# What squares of pair operators can't prove: two C–H σ bonds and two lone pairs of thiirane

Thiirane (C₂H₄S, SMILES C1CS1, with its heavy atoms numbered from the left). Bond lengths in Å: C2–H6, C2–H7 1.08. We keep 8 electrons in 6 localized RHF/cc-pVDZ orbitals, and freeze the other 24. Filled in the mean field: 1 = σ(C2–H6), 2 = s(S), 3 = p(S), 4 = σ(C2–H7). Empty: 5 = σ*(C2–H7), 6 = σ*(C2–H6). Only the repulsion integrals that round to at least 10 millihartree in size are kept, and the mean field of the others is included in h.

H = Σ h_pq E_pq + ½ Σ (pq|rs) (E_pq E_rs − δ_qr E_ps), where E_pq = a†_p↑ a_q↑ + a†_p↓ a_q↓. It is defined by these rounded integrals, in units of 5 millihartree, with h_pq = h_qp and (pq|rs) = (qp|rs) = (rs|pq). Any others are zero.
h11 = −616, h22 = −587, h33 = −516, h44 = −616, h55 = −436, h66 = −436, h12 = 2, h13 = −5, h14 = −28, h15 = −6, h16 = −56, h24 = 2, h34 = 5, h35 = 4, h36 = −4, h45 = −56, h46 = −6, h56 = 2
(11|11) = 141, (11|22) = 41, (11|33) = 46, (11|44) = 81, (11|55) = 83, (11|66) = 128, (22|22) = 112, (22|33) = 92, (22|44) = 41, (22|55) = 41, (22|66) = 41, (33|33) = 93, (33|44) = 46, (33|55) = 46, (33|66) = 46, (44|44) = 141, (44|55) = 128, (44|66) = 83, (55|55) = 128, (55|66) = 84, (66|66) = 128
(14|14) = 3, (15|15) = 4, (16|16) = 31, (23|23) = 18, (45|45) = 31, (46|46) = 4, (56|56) = 4
(11|12) = −2, (11|13) = −2, (11|14) = 3, (11|16) = 2, (11|23) = 2, (11|35) = −2, (11|36) = 4, (11|45) = 19, (11|46) = 6, (22|16) = 4, (22|35) = 4, (22|36) = −4, (22|45) = 4, (22|56) = −2, (33|15) = −2, (33|16) = 5, (33|35) = 3, (33|36) = −3, (33|45) = 5, (33|46) = −2, (33|56) = −2, (44|14) = 3, (44|15) = 6, (44|16) = 19, (44|23) = −2, (44|24) = −2, (44|34) = 2, (44|35) = −4, (44|36) = 2, (44|45) = 2, (55|14) = 2, (55|15) = 4, (55|16) = 20, (55|24) = −2, (55|34) = 2, (55|35) = −4, (55|36) = 2, (66|12) = −2, (66|13) = −2, (66|14) = 2, (66|35) = −2, (66|36) = 4, (66|45) = 20, (66|46) = 4
(14|15) = 3, (14|16) = 2, (14|45) = 2, (14|46) = 3, (14|56) = 3, (15|46) = 3, (15|56) = 4, (16|45) = 8, (16|56) = −2, (23|25) = 2, (23|26) = −2, (45|56) = −2, (46|56) = 4

Proved bounds are rounded outwards, and gaps and percentages come from the printed numbers. Means, estimates and other approximate numbers below are rounded one at a time, so a list of them can miss its exact total in the last digit, and one that shows as zero may just be small.

A lower bound L on the lowest energy E of 8 electrons is proved by writing H − L as a sum of squares |A|² = A†A, plus terms that vanish for 8 electrons. Suppose that each A is a linear combination of annihilators and products of two annihilators, or is the adjoint of one. These are the D and Q conditions on the two-electron density matrix. How high can L be? It can't exceed the mean of H under any linear rule for taking means that gives 1 the mean 1, those vanishing terms the mean 0, and each such square a nonnegative mean, even if no state has those means. The aim is to build such a rule by hand, with as low an energy as possible, and then to find a square of another type that rules it out.

## How pairs couple

The mean-field determinant Φ = |222200⟩ has the energy −2·616 − 2·587 − 2·516 − 2·616 + 141 + 112 + 93 + 141 + 4·41 + 4·46 + 4·81 + 4·92 + 4·41 + 4·46 − 2·3 − 2·18 = −2837. Let P_pp = a_p↓ a_p↑ and P_pq = a_q↓ a_p↑ + a_p↓ a_q↑ remove singlet pairs, and let R_pq = (√2 a_q↑ a_p↑, a_q↓ a_p↑ + a_q↑ a_p↓, √2 a_q↓ a_p↓) remove a triplet pair. Write P12 for P_pq with p = 1 and q = 2, and so on. Each of these operators with p ≠ q is √2 times a normalized one.

H moves a normalized pair from the filled orbitals i, j to the empty orbitals a, b with the amplitude (ia|jb) + (ib|ja) for a singlet and (ia|jb) − (ib|ja) for a triplet, except that each doubly occupied orbital brings a factor 1/√2. Where that factor occurs once, we use 0.7, which keeps the numbers rational and just shrinks that excitation by 1%.

| singlet from | to 55 | to 56 | to 66 |
| --- | --- | --- | --- |
| 11 | 4 | 0 | 31 |
| 12 | 0 | 0 | 0 |
| 13 | 0 | 0 | 0 |
| 14 | 0 | 11 | 0 |
| 22 | 0 | 0 | 0 |
| 23 | 0 | 0 | 0 |
| 24 | 0 | 0 | 0 |
| 33 | 0 | 0 | 0 |
| 34 | 0 | 0 | 0 |
| 44 | 31 | 0 | 4 |

| triplet from | to 56 |
| --- | --- |
| 12 | 0 |
| 13 | 0 |
| 14 | −5 |
| 23 | 0 |
| 24 | 0 |
| 34 | 0 |

## A density matrix that no state has

In a real state, each excitation with the amplitude t has to be paid for with a probability t² of being excited. But pair operators can't tell whether several excitations share the same probability. Choose some filled orbitals and as many empty ones, and let Ω be Φ with all the electrons of the first moved into the second. Match the pairs in the first set one-to-one with those in the second, singlets with singlets and triplets with triplets, and let χ be the sum of those pair excitations of Φ, each with the sign that lowers the energy. Then take means with
ρ = (|Φ⟩⟨Φ| + t |χ⟩⟨Φ| + t |Φ⟩⟨χ| + t² |Ω⟩⟨Ω|)/(1 + t²).
With two or more orbitals in each set, this isn't a positive operator. But if A removes two electrons, with the vectors of coefficients x on the chosen filled pairs and y on the chosen empty ones, then |AΦ| ≥ |x|, |AΩ| ≥ |y| and |⟨Aχ|AΦ⟩| ≤ |x||y|. So the mean of |A|² is at least (|x| − t|y|)²/(1 + t²) ≥ 0. The same holds if A adds two, with x and y exchanged, and operators that add or remove one electron don't see χ at all. With v = −⟨χ|H|Φ⟩, which is the sum of the sizes of the matched amplitudes with each triplet counted three times, and Δ for the energy of Ω above Φ, the mean of H lies (2tv − t²Δ)/(1 + t²) below that in Φ. The best t makes this √(Δ²/4 + v²) − Δ/2. Of the choices that empty just one orbital, the table has only the main ones.

| emptied | filled | v for the best matching | Δ | lowering |
| --- | --- | --- | --- | --- |
| 1 | 6 | 31 | 353 | 2.70 |
| 4 | 5 | 31 | 353 | 2.70 |
| 12 | 56 | 31 | 973 | 0.99 |
| 13 | 56 | 31 | 790 | 1.21 |
| 14 | 56 | 31 + 11 + 31 + 3·5 = 88 | 704 | 10.83 |
| 23 | 56 | 0 | 1361 | 0.00 |
| 24 | 56 | 31 | 973 | 0.99 |
| 34 | 56 | 31 | 790 | 1.21 |

The best choice has Ω = |022022⟩ and
χ = (−P66†P11 − 0.5 P56†P14 − P55†P44 + 0.5 R56†·R14) Φ.
The best t is the unrounded lowering divided by v, so take t = 0.12. The mean of H is then −2837 − 10.9824/1.0144 ≤ −2847.82, and no proof from these squares can give a higher L.

For comparison, diagonalizing gives E ≈ −2842.95, and solving the semidefinite program shows that the best such proof gives L ≈ −2849.57 (both computed, not proved). So the true correlation energy is about 5.95, these squares allow 12.57, and ρ accounts for 74% of the difference.

## Looking for a square that it makes negative

The flaw in ρ is that one rare event, Ω, supports many excitations at once. An operator that undoes one electron's excitation can see that, because it meets every pair excitation that this electron is part of. So try squares of A + Σ c B, where A is E_ia, or the spin vector S_ia = ½ a_i† σ a_a with σ the Pauli matrices, and each B is an excitation E_bj or S_bj. Here i and j are among the orbitals that Ω empties, and a and b among those that it fills. Leaving out the factor 1/(1 + t²), the mean of |E_ia|² is 2t², from Ω, that of |E_bj|² is 2, from Φ, and that of E_ia†E_bj is t m, where m = ⟨χ|E_ai E_bj|Φ⟩. Different B have no cross terms. The best coefficients are therefore c = −t m/2, and leave (2 − Σ m²/2) t². For spin vectors, with m = ⟨χ|S_ai·S_bj|Φ⟩, each 2 becomes 1.5.

| A | m | lowest mean, divided by t² |
| --- | --- | --- |
| E16 | −2 with E61, −4 with E54 | −8.00 |
| E45 | −4 with E61, −2 with E54 | −8.00 |

The lowest mean is exactly zero for the other choices of A, which are E15, E46, S15, S16, S45 and S46.

So ρ fails the G condition. Take the square |E16 + 0.12 E61 + 0.24 E54|². Its values in Φ, between Φ and χ, and in Ω are 0.144, −1.2 and 2, so its mean is
(0.144 − 2.4 t + 2 t²)/(1 + t²) ≈ −0.11.
A square can't have a negative mean in any state, so no state, pure or mixed, has the one- and two-electron density matrices of ρ.

## What such squares add to the proof

A square can raise L only if it is negative under every rule that reaches L, and it stays useful in a tight proof only if it is nearly zero in the true ground state. These can pull apart, so beside each of the most negative ones, up to five in all, try the same operators with the coefficients that make it smallest in the ground state. The last column is the rise in the best L when that one square is allowed too (computed, not proved).

| operator to square | mean with ρ | mean in the ground state | rise in L |
| --- | --- | --- | --- |
| E16 + 0.12 E61 + 0.24 E54 | −0.114 | 0.093 | 0.29 |
| E16 + 0.09 E61 + 0.03 E54 | −0.025 | 0.000 | 2.52 |
| E45 + 0.24 E61 + 0.12 E54 | −0.114 | 0.093 | 0.29 |
| E45 + 0.03 E61 + 0.09 E54 | −0.025 | 0.000 | 2.52 |

## Result

It is proved that squares of pair operators alone can't give a bound above −2847.82 for this Hamiltonian, which is about 24 millihartree below the computed E. With all the squares in the last table they would give about −2845.19, and with every square of a one-electron operator (the full G condition) about −2843.16.

# The same method for two C–H σ bonds and two lone pairs of thiirane with its C2–H7 bond stretched to 1.85 Å

Thiirane (C₂H₄S, SMILES C1CS1, with its heavy atoms numbered from the left), with its C2–H7 bond stretched from 1.08 to 1.85 Å. Bond lengths in Å: C2–H6 1.08. We keep 8 electrons in 6 localized RHF/cc-pVDZ orbitals, and freeze the other 24. Filled in the mean field: 1 = σ(C2–H6), 2 = s(S), 3 = p(S), 4 = σ(C2–H7). Empty: 5 = σ*(C2–H7), 6 = σ*(C2–H6). Only the repulsion integrals that round to at least 10 millihartree in size are kept, and the mean field of the others is included in h.

H = Σ h_pq E_pq + ½ Σ (pq|rs) (E_pq E_rs − δ_qr E_ps), where E_pq = a†_p↑ a_q↑ + a†_p↓ a_q↓. It is defined by these rounded integrals, in units of 5 millihartree, with h_pq = h_qp and (pq|rs) = (qp|rs) = (rs|pq). Any others are zero.
h11 = −600, h22 = −581, h33 = −510, h44 = −480, h55 = −442, h66 = −411, h12 = 2, h13 = −4, h14 = −14, h15 = −3, h16 = −46, h23 = −1, h24 = 1, h34 = 17, h35 = −2, h36 = 1, h45 = −73, h46 = −6
(11|11) = 142, (11|22) = 41, (11|33) = 46, (11|44) = 68, (11|55) = 76, (11|66) = 129, (22|22) = 113, (22|33) = 91, (22|44) = 38, (22|55) = 40, (22|66) = 41, (33|33) = 92, (33|44) = 42, (33|55) = 45, (33|66) = 46, (44|44) = 98, (44|55) = 97, (44|66) = 67, (55|55) = 103, (55|66) = 74, (66|66) = 128
(14|14) = 3, (15|15) = 5, (16|16) = 30, (23|23) = 18, (35|35) = 2, (45|45) = 32, (46|46) = 3, (56|56) = 4
(11|12) = −2, (11|13) = −2, (11|14) = −2, (11|15) = −3, (11|16) = 4, (11|23) = 2, (11|34) = −3, (11|35) = −4, (11|36) = 3, (11|45) = 24, (11|46) = 6, (22|16) = 4, (22|35) = 8, (22|36) = −3, (22|45) = 7, (22|56) = −2, (33|15) = −2, (33|16) = 5, (33|34) = −2, (33|35) = 7, (33|36) = −2, (33|45) = 8, (33|46) = −2, (33|56) = −3, (44|14) = 5, (44|15) = 5, (44|16) = 13, (44|23) = −2, (44|35) = −7, (55|14) = 4, (55|15) = 4, (55|16) = 17, (55|35) = −7, (55|45) = 2, (55|46) = −2, (66|12) = −2, (66|13) = −2, (66|14) = −3, (66|15) = −2, (66|23) = 2, (66|34) = −3, (66|35) = −4, (66|36) = 3, (66|45) = 24, (66|46) = 6
(14|15) = 4, (14|16) = 4, (14|45) = 2, (14|56) = 2, (15|16) = 2, (15|46) = 2, (15|56) = 3, (16|45) = 8, (16|46) = −3, (16|56) = −2, (23|25) = 3, (34|45) = −4, (45|56) = −2, (46|56) = 3

A lower bound L on the lowest energy E of 8 electrons is proved by writing H − L as a sum of squares |A|² = A†A, plus terms that vanish for 8 electrons. Suppose that each A is a linear combination of annihilators and products of two annihilators, or is the adjoint of one.

## How pairs couple

The mean-field determinant Φ = |222200⟩ has the energy −2·600 − 2·581 − 2·510 − 2·480 + 142 + 113 + 92 + 98 + 4·41 + 4·46 + 4·68 + 4·91 + 4·38 + 4·42 − 2·3 − 2·18 = −2635.

| singlet from | to 55 | to 56 | to 66 |
| --- | --- | --- | --- |
| 11 | 5 | 2.8 | 30 |
| 12 | 0 | 0 | 0 |
| 13 | 0 | 0 | 0 |
| 14 | 0 | 10 | −4.2 |
| 22 | 0 | 0 | 0 |
| 23 | 0 | 0 | 0 |
| 24 | 0 | 0 | 0 |
| 33 | 2 | 0 | 0 |
| 34 | 0 | 0 | 0 |
| 44 | 32 | 0 | 3 |

| triplet from | to 56 |
| --- | --- |
| 12 | 0 |
| 13 | 0 |
| 14 | −6 |
| 23 | 0 |
| 24 | 0 |
| 34 | 0 |

## A density matrix that no state has

Of the choices that empty just one orbital, the table has only the main ones.

| emptied | filled | v for the best matching | Δ | lowering |
| --- | --- | --- | --- | --- |
| 1 | 6 | 30 | 360 | 2.48 |
| 4 | 5 | 32 | 125 | 7.72 |
| 12 | 56 | 30 | 772 | 1.16 |
| 13 | 56 | 30 + 2 = 32 | 599 | 1.70 |
| 14 | 56 | 30 + 10 + 32 + 3·6 = 90 | 483 | 16.23 |
| 23 | 56 | 2 | 1130 | 0.00 |
| 24 | 56 | 32 | 756 | 1.35 |
| 34 | 56 | 32 | 579 | 1.76 |

The best choice has Ω = |022022⟩ and
χ = (−P66†P11 − 0.5 P56†P14 − P55†P44 + 0.5 R56†·R14) Φ.
The best t is the unrounded lowering divided by v, so take t = 0.18. The mean of H is then −2635 − 16.7508/1.0324 ≤ −2651.22, and no proof from these squares can give a higher L.

For comparison, diagonalizing gives E ≈ −2646.11, and solving the semidefinite program shows that the best such proof gives L ≈ −2652.93 (both computed, not proved). So the true correlation energy is about 11.11, these squares allow 17.93, and ρ accounts for 75% of the difference.

## Looking for a square that it makes negative

| A | m | lowest mean, divided by t² |
| --- | --- | --- |
| E16 | −2 with E61, −4 with E54 | −8.00 |
| E45 | −4 with E61, −2 with E54 | −8.00 |

The lowest mean is exactly zero for the other choices of A, which are E15, E46, S15, S16, S45 and S46.

So ρ fails the G condition. Take the square |E16 + 0.18 E61 + 0.36 E54|². Its values in Φ, between Φ and χ, and in Ω are 0.324, −1.8 and 2, so its mean is
(0.324 − 3.6 t + 2 t²)/(1 + t²) ≈ −0.25.
A square can't have a negative mean in any state, so no state, pure or mixed, has the one- and two-electron density matrices of ρ.

## What such squares add to the proof

The last column is the rise in the best L when that one square is allowed too (computed, not proved).

| operator to square | mean with ρ | mean in the ground state | rise in L |
| --- | --- | --- | --- |
| E16 + 0.18 E61 + 0.36 E54 | −0.251 | 0.226 | 0.56 |
| E16 + 0.08 E61 + 0.03 E54 | −0.021 | 0.001 | 1.39 |
| E45 + 0.36 E61 + 0.18 E54 | −0.251 | 0.228 | 0.44 |
| E45 + 0.03 E61 + 0.24 E54 | −0.033 | 0.002 | 1.38 |

## Result

It is proved that squares of pair operators alone can't give a bound above −2651.22 for this Hamiltonian, which is about 26 millihartree below the computed E. With all the squares in the last table they would give about −2650.44, and with every square of a one-electron operator (the full G condition) about −2646.33.

# The same method for two C–H σ bonds and two lone pairs of thiirane with its C2–H7 bond stretched to 2.25 Å

Thiirane (C₂H₄S, SMILES C1CS1, with its heavy atoms numbered from the left), with its C2–H7 bond stretched from 1.08 to 2.25 Å. Bond lengths in Å: C2–H6 1.08. We keep 8 electrons in 6 localized RHF/cc-pVDZ orbitals, and freeze the other 24. Filled in the mean field: 1 = σ(C2–H6), 2 = s(S), 3 = p(S), 4 = σ(C2–H7). Empty: 5 = σ*(C2–H7), 6 = σ*(C2–H6). Only the repulsion integrals that round to at least 10 millihartree in size are kept, and the mean field of the others is included in h.

H = Σ h_pq E_pq + ½ Σ (pq|rs) (E_pq E_rs − δ_qr E_ps), where E_pq = a†_p↑ a_q↑ + a†_p↓ a_q↓. It is defined by these rounded integrals, in units of 5 millihartree, with h_pq = h_qp and (pq|rs) = (qp|rs) = (rs|pq). Any others are zero.
h11 = −594, h22 = −579, h33 = −507, h44 = −438, h55 = −434, h66 = −403, h12 = 2, h13 = −5, h14 = −6, h15 = −2, h16 = −43, h23 = −4, h24 = 2, h34 = 21, h35 = −5, h36 = −1, h45 = −78, h46 = −8
(11|11) = 142, (11|22) = 41, (11|33) = 47, (11|44) = 63, (11|55) = 74, (11|66) = 129, (22|22) = 113, (22|33) = 91, (22|44) = 36, (22|55) = 40, (22|66) = 41, (33|33) = 91, (33|44) = 41, (33|55) = 45, (33|66) = 46, (44|44) = 86, (44|55) = 86, (44|66) = 61, (55|55) = 94, (55|66) = 72, (66|66) = 128
(14|14) = 4, (15|15) = 5, (16|16) = 30, (23|23) = 17, (35|35) = 4, (45|45) = 32, (46|46) = 3, (56|56) = 4
(11|12) = −2, (11|13) = −2, (11|14) = −5, (11|15) = −3, (11|16) = 5, (11|23) = 2, (11|34) = −5, (11|35) = −5, (11|36) = 3, (11|45) = 26, (11|46) = 7, (22|16) = 4, (22|35) = 11, (22|36) = −2, (22|45) = 8, (22|56) = −2, (33|15) = −2, (33|16) = 5, (33|34) = −2, (33|35) = 9, (33|45) = 9, (33|56) = −3, (44|14) = 5, (44|15) = 4, (44|16) = 11, (44|35) = −8, (44|45) = −3, (44|46) = −2, (55|14) = 4, (55|15) = 4, (55|16) = 16, (55|35) = −9, (55|45) = 4, (55|46) = −2, (66|12) = −2, (66|14) = −5, (66|15) = −3, (66|23) = 2, (66|34) = −5, (66|35) = −5, (66|36) = 3, (66|45) = 25, (66|46) = 6, (66|56) = −2
(14|15) = 4, (14|16) = 4, (14|56) = 2, (15|16) = 2, (15|46) = 2, (15|56) = 3, (16|34) = −2, (16|35) = −2, (16|45) = 8, (16|46) = −3, (16|56) = −2, (23|25) = 4, (34|45) = −6, (45|46) = 2, (45|56) = −3, (46|56) = 3

A lower bound L on the lowest energy E of 8 electrons is proved by writing H − L as a sum of squares |A|² = A†A, plus terms that vanish for 8 electrons. Suppose that each A is a linear combination of annihilators and products of two annihilators, or is the adjoint of one.

## How pairs couple

The mean-field determinant Φ = |222200⟩ has the energy −2·594 − 2·579 − 2·507 − 2·438 + 142 + 113 + 91 + 86 + 4·41 + 4·47 + 4·63 + 4·91 + 4·36 + 4·41 − 2·4 − 2·17 = −2570.

| singlet from | to 55 | to 56 | to 66 |
| --- | --- | --- | --- |
| 11 | 5 | 2.8 | 30 |
| 12 | 0 | 0 | 0 |
| 13 | 0 | −2 | 0 |
| 14 | 0 | 10 | −4.2 |
| 22 | 0 | 0 | 0 |
| 23 | 0 | 0 | 0 |
| 24 | 0 | 0 | 0 |
| 33 | 4 | 0 | 0 |
| 34 | 0 | 0 | 0 |
| 44 | 32 | 2.8 | 3 |

| triplet from | to 56 |
| --- | --- |
| 12 | 0 |
| 13 | 2 |
| 14 | −6 |
| 23 | 0 |
| 24 | 0 |
| 34 | 0 |

## A density matrix that no state has

Of the choices that empty just one orbital, the table has only the main ones.

| emptied | filled | v for the best matching | Δ | lowering |
| --- | --- | --- | --- | --- |
| 4 | 5 | 32 | 82 | 11.01 |
| 12 | 56 | 30 | 723 | 1.24 |
| 13 | 56 | 30 + 2 + 4 + 3·2 = 42 | 549 | 3.19 |
| 14 | 56 | 30 + 10 + 32 + 3·6 = 90 | 440 | 17.70 |
| 23 | 56 | 4 | 1066 | 0.02 |
| 24 | 56 | 32 | 715 | 1.43 |
| 34 | 56 | 32 | 537 | 1.90 |

The best choice has Ω = |022022⟩ and
χ = (−P66†P11 − 0.5 P56†P14 − P55†P44 + 0.5 R56†·R14) Φ.
The best t is the unrounded lowering divided by v, so take t = 0.2. The mean of H is then −2570 − 18.4/1.04 ≤ −2587.69, and no proof from these squares can give a higher L.

For comparison, diagonalizing gives E ≈ −2584.96, and solving the semidefinite program shows that the best such proof gives L ≈ −2591.96 (both computed, not proved). So the true correlation energy is about 14.96, these squares allow 21.96, and ρ accounts for 39% of the difference.

## Looking for a square that it makes negative

| A | m | lowest mean, divided by t² |
| --- | --- | --- |
| E16 | −2 with E61, −4 with E54 | −8.00 |
| E45 | −4 with E61, −2 with E54 | −8.00 |

The lowest mean is exactly zero for the other choices of A, which are E15, E46, S15, S16, S45 and S46.

So ρ fails the G condition. Take the square |E16 + 0.2 E61 + 0.4 E54|². Its values in Φ, between Φ and χ, and in Ω are 0.4, −2 and 2, so its mean is
(0.4 − 4 t + 2 t²)/(1 + t²) ≈ −0.31.
A square can't have a negative mean in any state, so no state, pure or mixed, has the one- and two-electron density matrices of ρ.

## What such squares add to the proof

The last column is the rise in the best L when that one square is allowed too (computed, not proved).

| operator to square | mean with ρ | mean in the ground state | rise in L |
| --- | --- | --- | --- |
| E16 + 0.2 E61 + 0.4 E54 | −0.308 | 0.275 | 0.41 |
| E16 + 0.08 E61 + 0.03 E54 | −0.017 | 0.002 | 0.39 |
| E45 + 0.4 E61 + 0.2 E54 | −0.308 | 0.332 | 0.05 |
| E45 + 0.02 E61 + 0.36 E54 | 0.019 | 0.009 | 0.15 |

## Result

It is proved that squares of pair operators alone can't give a bound above −2587.69 for this Hamiltonian, which is about 14 millihartree below the computed E. With all the squares in the last table they would give about −2591.07, and with every square of a one-electron operator (the full G condition) about −2585.24.